The saturation field of the spin-1 Heisenberg dimerized J₁–J₂ chain

Each cell n ∈ ℤ has spins aₙ and bₙ of length 1 (ħ = 1), and

H = H₀ − h Sᶻ_total, with H₀ = Σₙ [aₙ·bₙ + 0.75 bₙ·aₙ₊₁ − 0.75 (aₙ·aₙ₊₁ + bₙ·bₙ₊₁)].

Bracket h_sat, the least h at which the polarized state is a ground state.

Upper bounds are rounded up.

The polarized state has ⟨H₀⟩ = 1 + 0.75 × 1 − 2 × 0.75 × 1 = 0.25 per cell. A magnon (one spin lowered by a step) of momentum k costs an eigenvalue of h + T, where the Hermitian matrix T has

T_aa = −0.25 − 1.5 cos k, T_bb = −0.25 − 1.5 cos k, T_ab = 1 + 0.75 e^(−ik).

With u = cos k, det(h + T) = h² − 3uh − 0.5h + 2.25u² − 0.75u − 1.5. This is h(h − 3.5) at k = 0 and (h + 1)(h + 1.5) at k = π. Over all k, the largest root in h occurs at k = 0. Below it a magnon lowers the energy, so h_sat ≥ h₁ = 3.5, where det(h + T) = 2.25(u − 4)(u − 1).

For each spin let ν = s − Sᶻ and β = S⁺/√(2s). Then, summing the quadratic form over sites, H = const + β†(h + T)β + V, with

V = Σₙ [ν(aₙ)ν(bₙ) + 0.75 ν(bₙ)ν(aₙ₊₁) − 0.75 [ν(aₙ)ν(aₙ₊₁) + ν(bₙ)ν(bₙ₊₁)] + (h − 0.25) ν(aₙ)(ν(aₙ) − 1)/2 + (h − 0.25) ν(bₙ)(ν(bₙ) − 1)/2].

At h = 3.5, with |A|² = A†A, β†(h + T)β = Σₙ [(1/2) |a⁺ₙ + b⁺ₙ|² + (3/8) |b⁺ₙ + a⁺ₙ₊₁|² + (3/8) |a⁺ₙ − a⁺ₙ₊₁|² + (3/8) |b⁺ₙ − b⁺ₙ₊₁|²]. Magnons attract through ν(aₙ)ν(aₙ₊₁) and ν(bₙ)ν(bₙ₊₁), so h₁ might not suffice.

From above, H is the sum of the translates of

K = (1/2) (a₁·b₁ + a₂·b₂) + (3/4) b₁·a₂ − (3/4) (a₁·a₂ + b₁·b₂) − h[(1/2) (aᶻ₁ + aᶻ₂ + bᶻ₁ + bᶻ₂)],

whose polarized state lies below all its states with 1, 2, 3 and 4 magnons beyond h ≈ 3.9155, 3.269, 2.688 and 2.190 respectively (no larger number needs more than the highest of these), so h_sat ≤ 3.916. Adding to K the best terms that cancel between translates gives 3.50001.

So 3.5 ≤ h_sat ≤ 3.50001, which is within 0.00001 of h₁. The upper bound comes from K with the best terms added, by a separate certificate that is not printed.

With coupling g on aₙ·aₙ₊₁ + bₙ·bₙ₊₁, the cluster a₁…b₃ confirms each h₁ as h_sat to 0.00001:

g | h₁ | reached at
each of −0.375, −1.125, −1.5, −2.25 and −3 | 3.5 | k = 0